A bound from hypervirial identities for a quadratic-plus-quartic potential in five dimensions

(a) A particle in five dimensions has H = −∇² + V with V = r⁴ + r²/4 (ħ²/2m = 1). E₀ is its lowest energy. Bound E₀ from below using only the relations between the moments of an eigenstate.
(b) E₀ is its lowest energy with angular momentum ℓ = 1. The rest is as in (a).
(c) E₀ is its lowest energy with angular momentum ℓ = 2. The rest is as in (a).

Bounds are rounded outwards (lower ones down, upper ones up). Gaps and percentages come from the rounded numbers as printed.

(a) The ground state has no node, so work among radial states. Here ∇²ψ = ψ″ + 4ψ′/r, with weight r⁴.

In an eigenstate the commutator of H with rⁿ⁺¹ d/dr averages to zero. Eliminating ψ′² by the equation of motion leaves E⟨rⁿ⟩ = ⟨rⁿV + rⁿ⁺¹V′/(2n + 2)⟩ − (n(n − 3)(n + 3)/(4(n + 1)))⟨rⁿ⁻²⟩. A combination of these reads E⟨w⟩ = ⟨wU⟩, and if its weight w(r) is positive then E ≥ inf U.

Here
  n = 2: E⟨r²⟩ = ⟨5r⁶/3 + r⁴/3 + 5/6⟩
The weight w = r² gives wU = 5r⁶/3 + r⁴/3 + 5/6, and
  r²(U − 13/6) = 5r⁶/3 + r⁴/3 − 13r²/6 + 5/6 = (r² − 3/5)²(5r²/3 + 125/54) + r⁴/54 + r²/90 ≥ 0
so E₀ ≥ 13/6 > 2.16.

Add
  n = 4: E⟨r⁴⟩ = ⟨7r⁸/5 + 3r⁶/10 − 7r²/5⟩
  n = 6: E⟨r⁶⟩ = ⟨9r¹⁰/7 + 2r⁸/7 − 81r⁴/14⟩
The weight w = r⁶ − 4r⁴ + 5r² = r²(r² − 2)² + r² gives wU = 9r¹⁰/7 − 186r⁸/35 + 107r⁶/15 − 173r⁴/42 + 28r²/5 + 25/6, and
  r²(r⁴ − 4r² + 5)(U − 23/6) = 9r¹⁰/7 − 186r⁸/35 + 33r⁶/10 + 157r⁴/14 − 407r²/30 + 25/6 = (r² − 2/3)²[(9/7)r²(r² − 2)² + (54/35)(r² − 22/9)² + 131/840] + 23r⁶/70 + 67r⁴/280 ≥ 0
so E₀ ≥ 23/6 > 3.83.

Upper bound. The mean energy of any trial state is at least E₀. The state ψ = e^(−ar²/2) has ⟨rⁿ⁺²⟩/⟨rⁿ⟩ = (n + 5)/(2a), and kinetic energy 5a/2. So ⟨H⟩ = 5a/2 + 35/(4a²) + 5/(8a), which has a minimum near a = 1.96, and a = 2 gives E₀ ≤ 5 + 35/16 + 5/16 = 15/2 = 7.5.

So 3.83 ≤ E₀ ≤ 7.50, a gap of 49% of the zero-point energy. Numerically (uncertified) E₀ ≈ 7.438. On the same scale the lower bounds 2.16 and 3.83 miss it by 71% and 49%, and the upper by 0.83%.

(b) Writing ψ = rYf(r), with Y a spherical harmonic, makes f a radial function in 7 dimensions, with ∇²f = f″ + 6f′/r and weight r⁶.

Eliminating f′² by the equation of motion leaves E⟨rⁿ⟩ = ⟨rⁿV + rⁿ⁺¹V′/(2n + 2)⟩ − (n(n − 5)(n + 5)/(4(n + 1)))⟨rⁿ⁻²⟩.

Here
  n = 2: E⟨r²⟩ = ⟨5r⁶/3 + r⁴/3 + 7/2⟩
The weight w = r² gives wU = 5r⁶/3 + r⁴/3 + 7/2, and
  r²(U − 16/3) = 5r⁶/3 + r⁴/3 − 16r²/3 + 7/2 = (r² − 1)²(5r²/3 + 7/2) + r⁴/6 ≥ 0
so E₀ ≥ 16/3 > 5.33.

Add
  n = 4: E⟨r⁴⟩ = ⟨7r⁸/5 + 3r⁶/10 + 9r²/5⟩
  n = 6: E⟨r⁶⟩ = ⟨9r¹⁰/7 + 2r⁸/7 − 33r⁴/14⟩
The weight w = r⁶ − 5r⁴ + 7r² = r²(r² − 5/2)² + 3r²/4 gives wU = 9r¹⁰/7 − 47r⁸/7 + 61r⁶/6 − r⁴/42 − 9r² + 49/2, and
  r²(r⁴ − 5r² + 7)(U − 53/8) = 9r¹⁰/7 − 47r⁸/7 + 85r⁶/24 + 5561r⁴/168 − 443r²/8 + 49/2 = (r² − 1)²[(r² − 3)²(9r²/7 + 263/168) + 2(r² − 9/4)² + 25r²/56 + 2/7] + r⁸/168 + r⁶/3 ≥ 0
so E₀ ≥ 53/8 > 6.62.

Upper bound. The state f = e^(−ar²/2) has ⟨rⁿ⁺²⟩/⟨rⁿ⟩ = (n + 7)/(2a), and kinetic energy 7a/2. So ⟨H⟩ = 7a/2 + 63/(4a²) + 7/(8a), which has a minimum near a = 2.12, and a = 2 gives E₀ ≤ 7 + 63/16 + 7/16 = 91/8 < 11.38.

So 6.62 ≤ E₀ ≤ 11.38, a gap of 42% of the height above the bottom of the well. Numerically (uncertified) E₀ ≈ 11.265. On the same scale the lower bounds 5.33 and 6.62 miss it by 53% and 41%, and the upper by 1.0%.

(c) Writing ψ = r²Yf(r), with Y a spherical harmonic, makes f a radial function in 9 dimensions, with ∇²f = f″ + 8f′/r and weight r⁸.

Eliminating f′² by the equation of motion leaves E⟨rⁿ⟩ = ⟨rⁿV + rⁿ⁺¹V′/(2n + 2)⟩ − (n(n − 7)(n + 7)/(4(n + 1)))⟨rⁿ⁻²⟩.

Here
  n = 2: E⟨r²⟩ = ⟨5r⁶/3 + r⁴/3 + 15/2⟩
The weight w = r² gives wU = 5r⁶/3 + r⁴/3 + 15/2, and
  r²(U − 9) = 5r⁶/3 + r⁴/3 − 9r² + 15/2 = (r² − 4/3)²(5r²/3 + 23/18) + (7/2)(r² − 11/9)² ≥ 0
so E₀ ≥ 9.

Upper bound. The state f = e^(−ar²/2) has ⟨rⁿ⁺²⟩/⟨rⁿ⟩ = (n + 9)/(2a), and kinetic energy 9a/2. So ⟨H⟩ = 9a/2 + 99/(4a²) + 9/(8a), which has a minimum near a = 2.26, and a = 7/3 gives E₀ ≤ 21/2 + 891/196 + 27/56 = 6087/392 < 15.53.

So 9.00 ≤ E₀ ≤ 15.53, a gap of 42% of the height above the bottom of the well. Numerically (uncertified) E₀ ≈ 15.431. On the same scale the lower bound misses it by 42%, and the upper by 0.64%.